Is there a gap in a qutrit chain with the moves 01 ↔ 10, 11 ↔ 22 and 12 ↔ 21?

Each site of an infinite chain has the states |0⟩, |1⟩, |2⟩, and H = Σhᵢ, where hᵢ acts on 2 consecutive sites as P₁ + P₂ + P₃ + P₄, with orthogonal projectors on
P₁: 2|01⟩ − |10⟩
P₂: 2|11⟩ − |22⟩
P₃: 2|12⟩ − |21⟩
P₄: |02⟩
Bound Δ, the infimum of the positive spectrum over all finite defects and domain walls between zero-energy states.

All bounds are rounded outwards (lower ones down, upper ones up). The percentage width comes from the printed bounds, as does the percentage after “at least”, which is rounded down.

The moves conserve the count N(1) + N(2). Up to period 3, the repeating pattern on which no term acts is 0.

Upper bounds. H maps a finite defect in such patterns only to other shapes and positions of it, and any positive level among these is at least Δ (z is the Bloch phase per step, tried at ±1). A search of hundreds of defects for low levels gave this example:
- …000 1 000… only hops, in steps of 1. On it 5H = 5 − 2z − 2z⁻¹. At z = 1 this is 1/5.

On 3 sites, h₁+h₂ splits the strings on which it acts into connected classes:
001 010 100: [[4,−2,0], [−2,5,−2], [0,−2,1]]/5, eigenvalues 0, 3/5, 7/5
002 (and 2 more with this spectrum): 1
011 022 101 110 220: [[8,−2,−2,0,0], [−2,6,0,0,0], [−2,0,5,−2,0], [0,0,−2,5,−2], [0,0,0,−2,1]]/5, characteristic polynomial (x − 1)(625x⁴ − 2500x³ + 3025x² − 1050x + 4), eigenvalues 0.00385, 0.591, 1, 1.41, …
012 021 102: [[8,−2,−2], [−2,6,0], [−2,0,6]]/5, eigenvalues 4/5, 6/5, 2
111 122 212 221 (and 1 more with this spectrum): [[8,−2,0,−2], [−2,5,−2,0], [0,−2,5,−2], [−2,0,−2,2]]/5, characteristic polynomial 625x⁴ − 2500x³ + 3125x² − 1250x + 36, eigenvalues 0.0312, 0.752, 1.25, 1.97
120 201 210: [[4,0,−2], [0,4,−2], [−2,−2,2]]/5, eigenvalues 0, 4/5, 6/5

A short certificate, checked exactly, is M = 0.19{h₁,h₂} + 0.2{h₂,h₃} + 0.61{h₃,h₄} + 0.25{h₁,h₃} + 0.75{h₂,h₄} + {h₁,h₄} + ΣᵢΣ_P aᵢ(P) Pᵢ ≥ 0, where h = ΣP:
projector | a₁, a₂, a₃, a₄ | 1 − Σa
P₁ | 0.15, 0.15, 0.22, 0.41 | 0.07
P₂ | 0.55, 0.25, 0.15, −0.02 | 0.07
P₃ | 0.1, 0.45, 0.4, −0.02 | 0.07
P₄ | 0.2, 0.15, 0.55, 0.03 | 0.07
The anticommutators have total weight 1 at each distance up to 3, as in H², and farther terms commute and have products ≥ 0. So the translates of M add up to at most H² − 0.07H, and Δ ≥ 0.07.

Lower bounds. Let εₘ be the least nonzero level of m consecutive terms with open ends. Terms more than 1 apart commute, so their products are ≥ 0, and ‖h‖ ≤ 1. Squaring the block and adding its translates, as Knabe did, then gives Δ ≥ (mεₘ − 1)/(m − 1), which no length below makes positive. More flexibly, a semidefinite program makes Σᵢⱼhᵢhⱼ/(m − |i − j|) − γΣhᵢ/m + Y⊗1 − 1⊗Y ≥ 0 on the block, where Y acts on the excited states of m − 1 terms, within each class of strings that they connect. Over all translates Y cancels and only distant products are missing, so H² ≥ γH and Δ ≥ γ.
m | largest matrix | εₘ ≥ | in the class of | unknowns in Y | γ | seconds
2 | 5 | 0.00385 | 011 | 4 | fails (≈ −0.94) | 0.03
3 | 12 | 0.00409 | 0011 | 50 | 0.164 | 0.1
4 | 28 | 0.00410 | 00011 | 315 | 0.199999 | 0.2
5 | 66 | 0.00410 | 000011 | – | not run | 0.07
6 | 168 | 0.00410 | 0000011 | – | not run | 0.2

What mattered at m = 4. Each version of that inequality is limited by a worst block state (uncertified), whose products at distance 0, 1, … add up to about the best γ, in units of its energy. With Y = 0 it has 46, 52, 2, <1% of its energy on successive terms, whereas Y forces equal shares.
version | % of its energy in the leading parts of h | products by distance | γ
Y = 0 | P₁: 48, P₂: 43, P₄: 9 | 1.000, −1.354, 0.045, 0.002 | none
no products beyond distance 1 | P₃: 90, P₂: 10 | 1.000, −0.882 | 0.118
full | P₁: 100 | 1.000, −0.800, ≈0, ≈0 | 0.199999

So 0.199999 ≤ Δ ≤ 1/5, a width of under 0.001% of the upper bound. The level ε₆ ≤ 0.00411, with 45, 52, 3, <1, ≈0, ≈0% of its energy on successive terms, lies at least 97% below Δ: the ends put it inside the bulk gap.